How low can the lattice energy of rigid-ion MnBeO₂ be, over all crystal structures?

Ions are modelled as classical hard spheres with central point charges: Mn²⁺ of radius 0.85 Å, Be²⁺ of radius 0.35 Å and O²⁻ of radius 1.4 Å. Two ions that don't overlap have the energy Z_i Z_j/r, with r in Å, so the unit is e²/(4πε₀ Å), about 14.4 eV. The radii only define a model, which needn't reproduce a real compound. Bound E₀, the infimum of the Ewald energy per formula unit over all periodic arrangements with the composition MnBeO₂, at any density and with any cell.

Bounds are rounded outwards (lower ones down, upper ones up), and the separate crystals' energies up. Gaps come from the printed bounds, as does the final percentage saved, which is rounded up.

Onsager spreads each charge over its ion's surface. By Newton's theorem no pair energy changes, and the total with the self-energies Z²/(2R) is a nonnegative field energy. So E₀ ≥ −(4/0.85 + 4/0.35 + 8/1.4)/2 ≈ −(4.7059 + 11.4286 + 5.7143)/2 ≥ −10.93. Shells of like sign may overlap, since that only lowers their repulsion. So the cations' shells can grow by δ if the anions' shrink by δ. The best δ solves 4/(0.85 + δ)² + 4/(0.35 + δ)² = 8/(1.4 − δ)², and δ = 0.44 gives E₀ ≥ −(4/1.29 + 4/0.79 + 8/0.96)/2 ≈ −(3.1008 + 5.0633 + 8.3333)/2 ≥ −8.25.

The contact distances are Mn–Mn 1.7, Mn–Be 1.2, Mn–O 2.25, Be–Be 0.7, Be–O 1.75, O–O 2.8, and the radius ratios are 0.61 and 0.25. Each structure type (or its antitype) below has its free parameters tuned within a range and is shrunk until ions touch. Only the nearest shells are listed.
type | O around Mn | O around Be | touching, to 0.5% | volume (Å³) | E, at most
chalcopyrite (c/a = 1.5) | 4 at 2.25, 4 at 3.16 | 4 at 1.76, 4 at 3.46 | Mn–O | 45.5 | −6.643
α-NaFeO₂ (c/a = 5.75) | 6 at 2.25, 6 at 3.61 | 6 at 1.99, 6 at 3.45 | Mn–O, O–O | 37.2 | −6.498
γ-LiFeO₂ (c/a = 1.84) | 6 at 2.25, 8 at 3.68 | 2 at 1.87, 4 at 2.25 | Mn–O, O–O | 41.5 | −6.460
The first is I-42d with a = 4.951 and c/a = 1.5, Mn at (0, 0, 0), Be at (0, 0, 1/2), O at (0.33, 1/4, 1/8). Separate crystals, MnO (rock salt type, −3.1067) + BeO (wurtzite type, −3.7539), give −6.860, which is lower.
The chalcopyrite type lies 1.607 above the better smearing bound. No shells overlap in it, so all of that is field energy.

More generally, replace each pair energy by a smooth h_ij(r) that is no larger beyond contact. If the matrix of Fourier transforms ĥ_ij(k) is positive semidefinite, the sum of h over all pairs and self-pairs is a sum of squares over k, so E₀ ≥ −[h_MnMn(0) + h_BeBe(0) + 2h_OO(0)]/2. A semidefinite program takes h_ij as a Gaussian-smoothed pair energy plus a polynomial in r² times a Gaussian, and interval arithmetic verifies it. Its dual is the relaxed optimum, a set of neighbour shells (uncertified, and counted only above 0.02 neighbours) that no crystal need have. Gaps are relative to the best lattice energy found.
method | O touching Mn | O touching Be | h_MnMn(0), h_BeBe(0), h_OO(0) | lower bound | gap | seconds (per Gaussian width)
ionic radii | – | – | 4.706, 11.429, 2.857 | −10.93 | 59% | –
shifted radii | – | – | 3.101, 5.063, 4.167 | −8.25 | 20% | –
degree 3 | 5.46 | 6.98 | 2.5827, 3.8304, 4.1565 | −7.364 | 7.3% | 1.3
degree 7 | 5.21 | 6.02 | 2.506, 3.673, 4.055 | −7.145 | 4.2% | 3.5
degree 15 | 5.02 | 6.05 | 2.494, 3.652, 4.055 | −7.128 | 3.9% | 7.0
degree 23 | 5.02 | 6.04 | 2.494, 3.653, 4.054 | −7.128 | 3.9% | 11
So −7.128 ≤ E₀ ≤ −6.860.

nearest shells | relaxed optimum | chalcopyrite type
Mn around Mn | 9.9 at 3.43, 1.01 at 4.41 | 4 at 3.09, 4 at 4.95
Be around Mn | 2.07 at 2.92, 9.89 at 4.89 | 4 at 3.09, 4 at 3.50
O around Mn | 5.02 at 2.25, 5.66 at 3.76 | 4 at 2.25, 4 at 3.16
Be around Be | 9.38 at 2.44, 5.51 at 3.17 | 4 at 3.09, 4 at 4.95
O around Be | 6.04 at 1.75, 13.3 at 3.20 | 4 at 1.76, 4 at 3.46
O around O | 12.6 at 2.80, 13 at 4.37 | 4 at 2.82, 2 at 2.99
Without the hard cores between like charges, the bound falls to −7.377, and the optimum has O–O pairs at 2.47.

So forming MnBeO₂ from the separate crystals above can save at most 4.0% of their lattice energy.